Charge transfer with five strictly correlated electrons on 9 sites of a triangular lattice

A finite lattice model has five electrons, at most one per site. Along two unit vectors at 60°, the sites are A (0,0), B (0,1), C (3,0), D (2,1), E (3,1), F (4,1), G (2,2), H (3,2), J (4,2):

  A     C
   B   D E F
        G H J

The softened Coulomb pair energy 240/(r + 2) is rounded to w = 80, 64, 60, 52, 48, 44, 43, 40, 38, 36, 33 at squared distances r² = 1, 3, 4, 7, 9, 12, 13, 16, 19, 21, 28. For 0 ≤ x ≤ 0.9 the mean occupations are ρ = A 0.1 + x, B 0.4, C 0.9, D 1 − x, E 0.7, F 0.5, G 0.5, H 0.5, J 0.4. A plan is a mixture of configurations (lists of occupied sites) with these means, and V(x) is the least mean repulsion of any plan.

The pair energies are
   B  C  D  E  F  G  H  J
A 80 48 52 43 36 44 38 33
B    52 60 48 40 52 43 36
C       80 80 64 64 60 52
D          80 60 80 64 52
E             80 80 80 64
F                64 80 80
G                   80 60
H                      80

Lower bounds. For a potential u on the sites, let c be the least of repulsion minus summed u over the 126 configurations. Averaging over a plan gives V(x) ≥ c + Σ u_i ρ_i(x), a line of slope u_A − u_D. Each u below is optimal at the stated x, and a configuration that attains c is in brackets.
1. At x = 0, u = (0, 22, 113, 130, 145, 101, 110, 104, 61) has c = 625 − 492 = 133 (ACDEH) and Σuρ = 523.9 − 130x, so V ≥ 656.9 − 130x.
2. At x = 0.9, u = (0, 20, 56, 61, 83, 52, 52, 53, 17) has c = 571 − 211 = 360 (ABCEF) and Σuρ = 262.8 − 61x, so V ≥ 622.8 − 61x.
3. Lines 1 and 2 cross at x ≈ 0.49, where u = (0, 21, 109, 125, 140, 97, 109, 103, 61) has c = 625 − 477 = 148 (ACDEH) and Σuρ = 508.4 − 125x, so V ≥ 656.4 − 125x.
4. Lines 2 and 3 cross at x ≈ 0.53, where u = (0, 20, 60, 73, 91, 48, 57, 54, 13) has c = 572 − 225 = 347 (ABCEH) and Σuρ = 283.4 − 73x, so V ≥ 630.4 − 73x.
5. Lines 2 and 4 cross at x ≈ 0.63, where u = (0, 20, 57, 65, 88, 53, 52, 54, 18) has c = 571 − 218 = 353 (ABCEF) and Σuρ = 272.6 − 65x, so V ≥ 625.6 − 65x.

Upper bounds. At both ends, and wherever the highest line changes, a plan attains it:
x = 0: 0.4 CDEGJ + 0.3 BCDFH + 0.1 ACDEH + 0.1 BDEFH + 0.1 CDEFG costs 0.4·692 + 0.3·603 + 0.1·625 + 0.1·635 + 0.1·732 = 656.9.
Lines 1 and 3, x = 0.5/5 = 0.1: 0.4 CDEGJ + 0.3 BCDFH + 0.1 ACDEH + 0.1 ADEFH + 0.1 BCEFG costs 0.4·692 + 0.3·603 + 0.1·625 + 0.1·613 + 0.1·624 = 643.9.
Lines 3 and 4, x = 26/52 = 0.5: 0.4 BCEGJ + 0.3 ACDFH + 0.1 ACDEH + 0.1 ACEFG + 0.1 ADEFH costs 0.4·588 + 0.3·582 + 0.1·625 + 0.1·603 + 0.1·613 = 593.9.
Lines 4 and 5, x = 4.8/8 = 0.6: 0.3 ACDFH + 0.3 BCEGJ + 0.1 ABCEH + 0.1 ACEFG + 0.1 ACEGJ + 0.1 ADEFH costs 0.3·582 + 0.3·588 + 0.1·572 + 0.1·603 + 0.1·568 + 0.1·613 = 586.6.
Lines 5 and 2, x = 2.8/4 = 0.7: 0.3 ACDFH + 0.2 ACEGJ + 0.2 BCEGJ + 0.1 ABCEH + 0.1 ABEFH + 0.1 ACEFG costs 0.3·582 + 0.2·568 + 0.2·588 + 0.1·572 + 0.1·568 + 0.1·603 = 580.1.
x = 0.9: 0.4 ACEGJ + 0.2 ABCFH + 0.1 ABCEH + 0.1 ABEFH + 0.1 ACDFH + 0.1 ACEFG costs 0.4·568 + 0.2·541 + 0.1·572 + 0.1·568 + 0.1·582 + 0.1·603 = 567.9.
Mixing neighbouring plans attains it in between, so V is exact throughout. Its greatest sag below its end-to-end chord is 13.56, and relative to that the largest gap was 15% with 2 lines, 9.6% with 3 and 2.0% with 4.

At a kink two potentials are optimal, so their difference stops a combination of counts n from fluctuating:
x | slope | in every optimal plan
0.1 | −130 → −125 | n(AJ) − 3n(CF) − 4n(DE) = −10, and also n(ACFJ) = 2
0.5 | −125 → −73 | 49n(A) + 48n(B) + n(J) − 3n(DG) = 46, and also n(AB) = 1
0.6 | −73 → −65 | 5n(FJ) − 3n(CE) − 5n(G) − 8n(D) = −6, and also n(CDE) = 2
0.7 | −65 → −61 | n(ABG) − 3n(D) − 4n(E) = −2, and also n(DE) = 1
For any bias b between −125 and −73, V(x) − bx is least at x = 0.5.